Grand potential of free fermions on the four-dimensional hypercubic lattice with two types of bond at T = 1

The infinite four-dimensional hypercubic lattice has a site at each integer (r₁,r₂,r₃,r₄). Sites that differ by (1,0,0,0), (0,1,0,0) or (0,0,1,0) share a bond of type 1, and those that differ by (0,0,0,1) share a bond of type 2. Spinless fermions hop with the one-particle matrix h, whose elements are −1 on type 1 and −2 on type 2, with site energies 2 measured from the chemical potential. With Boltzmann's constant 1, bound W = 1 − T ln 2 − Ω, where Ω is the grand potential per site.

Bounds are rounded outwards (lower ones down, upper ones up), and the gaps between them come from the printed numbers.

Over h's eigenvalues ε, Ω = ⟨ε⟩/2 − T⟨ln 2cosh(ε/2T)⟩. So W is the mean of g(x) = ln cosh((1/2)√x) over the spectrum of x = h². As a sum of T ln(1 + x/ν²) over Matsubara frequencies ν, g has derivatives of alternating sign. The largest absolute row sum of h is 12, so x ≤ 144.

Summing the squares in a row of hᵏ gives the diagonal of h²ᵏ.
h²: 3×2² + 6×1² = 18; h⁴: 18² + 2×8² + 20×4² + 12×2² + 6×1² = 826; h⁶: 92² + 2×84² + 6×51² + 14×24² + 48×12² + 2×8² + 26×6² + 24×3² + 6×1² = 54444.

For k = 0, 1, …, the moments mₖ = ⟨xᵏ⟩ begin 1, 18, 826, 54444, 4384314, 400306468, 39758968924, 4189338582888. The means of (144 − x)xᵏ begin 126, 1766, 64500, 3455622, 231034748, 17885162468.

A Gauss, Radau or Lobatto rule replaces the spectrum by a few weighted nodes with the same moments up to order K, fixing none, one or both ends of x's range as nodes. The others are the roots of a polynomial that is orthogonal under the weight which vanishes at those ends. The rule integrates a Hermite interpolant of g, whose remainder has one sign, so rules with a node at 0 give lower bounds and the others upper bounds.
K = 1: Lobatto gives (7/8) g(0) + (1/8) g(144), so W ≥ 0.663.
   Gauss gives g(18), so W ≤ 1.443.
K = 2: Radau gives (251/413) g(0) + (162/413) g(413/9), so W ≥ 1.057.
   Radau gives 0.9693 g(883/63) + (251/8189) g(144) ≈ 1.165 + 0.163, so W ≤ 1.328.
K = 3: Lobatto gives 0.5392 g(0) + 0.44989 g(36.523) + 0.01089 g(144) ≈ 0 + 1.0487 + 0.0578, so W ≥ 1.106.
   Gauss, from the roots of 251x² − 19788x + 148858, gives 0.8455 g(8.422) + 0.1545 g(70.41) ≈ 0.6860 + 0.5412, so W ≤ 1.228.
K = 4: Radau, from the roots of 74429x² − 8486727x + 164323557, gives 0.4445 g(0) + 0.4894 g(24.72) + 0.06606 g(89.30) ≈ 0 + 0.881 + 0.266, so W ≥ 1.147.
   Radau, from the roots of x² − 64.19x + 387.8, gives 0.7865 g(6.752) + 0.2086 g(57.44) + 0.004911 g(144) ≈ 0.5331 + 0.6460 + 0.0261, so W ≤ 1.206.

Gaps are relative to the last row's midpoint, W ≈ 1.17.
K | W ≥ | W ≤ | gap/W
5 | 1.158 | 1.188 | 2.6%
6 | 1.167 | 1.183 | 1.4%
7 | 1.1700 | 1.1780 | 0.68%
8 | 1.1721 | 1.1764 | 0.37%
These rules and 8 exact moments took 0.09 s. The high-temperature series begins 9/4 − 413/96 + 4537/240 − 4140741/35840 ≈ −98.68, with growing terms. At K = 8, knowing only x ≤ 288 gives W ≤ 1.1773, and having no ceiling W ≤ 1.1780, which multiply the gap by 1.2 and 1.4.

The derivatives of ½√x tanh(√x/2T) and of √x alternate too. At K = 8, the first gives the energy −0.614 ≤ ⟨H − μN⟩ ≤ −0.590 per site, hence for the entropy s = (⟨H − μN⟩ − Ω)/T, 0.251 ≤ s ≤ 0.280. The second gives −0.78 ≤ Ω ≤ −0.64 at T = 0.